A renormalized lower bound for a spin-½ chain with XIZ, XX and YY terms

Each site n ∈ ℤ has a spin ½, with Pauli matrices Xₙ, Yₙ, Zₙ, and

H = Σₙ [−XₙZₙ₊₂ − XₙXₙ₊₁ + 0.5 YₙYₙ₊₁].

Bound the ground-state energy per site, e, by consistent marginals that a matrix-product tensor compresses.

Bounds are rounded outwards (lower ones down, upper ones up). Gaps come from the printed numbers.

Take the matrix-product state with A(↑) = [[−13, 6], [6, 5]] and A(↓) = [[20, 4], [4, −7]]. On the entries 11, 12, 22 of a symmetric M, its transfer map M → ΣAMAᵀ is [[569, 4, 52], [2, −153, 2], [52, 4, 74]], with leading eigenvalue 574.42. Contracting with the fixed point [[0.906, 0.003], [0.003, 0.094]] (shown rounded) on both sides gives ⟨XₙZₙ₊₂⟩ = 0.36390, ⟨XₙXₙ₊₁⟩ = 0.82539 and ⟨YₙYₙ₊₁⟩ = −0.19100, so e ≤ −1.2847. Bond dimension χ = 32 gives e ≤ −1.3011. The best product state found has −1.2071, which puts the correlation energy at about 0.0940. Gaps to −1.3011, in brackets below, are fractions of that.

Minimizing the energy over density matrices of a window whose left and right marginals agree gives e ≥ −1.440 on 3 sites (148%), −1.440 on 4 (148%), −1.323 on 5 (23%), −1.322 on 6 (22%) and −1.3087 on 7 (8.1%), the last in 3 s.

Beyond six sites, keep only ω = (1⊗W⊗1)ρ(1⊗W⊗1)ᵀ, of side 4χ², where W sends the inner spins to the product of their matrices: ↑↑ → [[205, −48], [−48, 61]], ↑↓ → [[−236, −94], [140, −11]], ↓↑ → [[−236, 140], [−94, −11]], ↓↓ → [[416, 52], [52, 65]], and so on. If R and L multiply in one more spin's matrix on the right and on the left, the next length's ω′ ⪰ 0 has tr_right ω′ = (1⊗R)ω(1⊗R)ᵀ and tr_left ω′ = (L⊗1)ω(L⊗1)ᵀ. The true state meets all these conditions whatever the tensor, so each entry below is a lower bound on e. A column ends when it stalls, closes the gap or grows costly.

sites | side of ρ | the tensor above | a χ = 3 tensor with energy −1.2986 | a χ = 4 tensor with energy −1.3008
8 | 256 | −1.312 (12%), 0.3 s | −1.3087 (8.1%), 0.9 s | −1.3087 (8.1%), 4 s
12 | 4096 | −1.3110 (11%), 0.5 s | −1.3054 (4.6%), 2 s | −1.3029 (1.9%), 15 s
16 | 65536 | −1.3110 (11%), 0.7 s | −1.3053 (4.5%), 3 s | −1.3026 (1.6%), 27 s
24 | 2²⁴ | not run | −1.3053 (4.5%), 5 s | −1.3026 (1.6%), 48 s

Compression leaves a gap of 0.0015 at best in this table, 5.1 times smaller than the 0.0076 of seven full sites. A random χ = 2 tensor gives −1.3085 (7.9%) on 12 sites, which beats the tensor above there. Altogether −1.3026 ≤ e ≤ −1.3011. The lower bound comes from the table's entry for 24 sites and χ = 4, and the upper from the state with χ = 32, by separate certificates that are not printed.

uncertified mean | optimum on 24 sites, χ = 4 | a trial state of large χ
XₙZₙ₊₂ | 0.4140 | 0.4094
XₙXₙ₊₁ | 0.7624 | 0.7709
YₙYₙ₊₁ | −0.2523 | −0.2417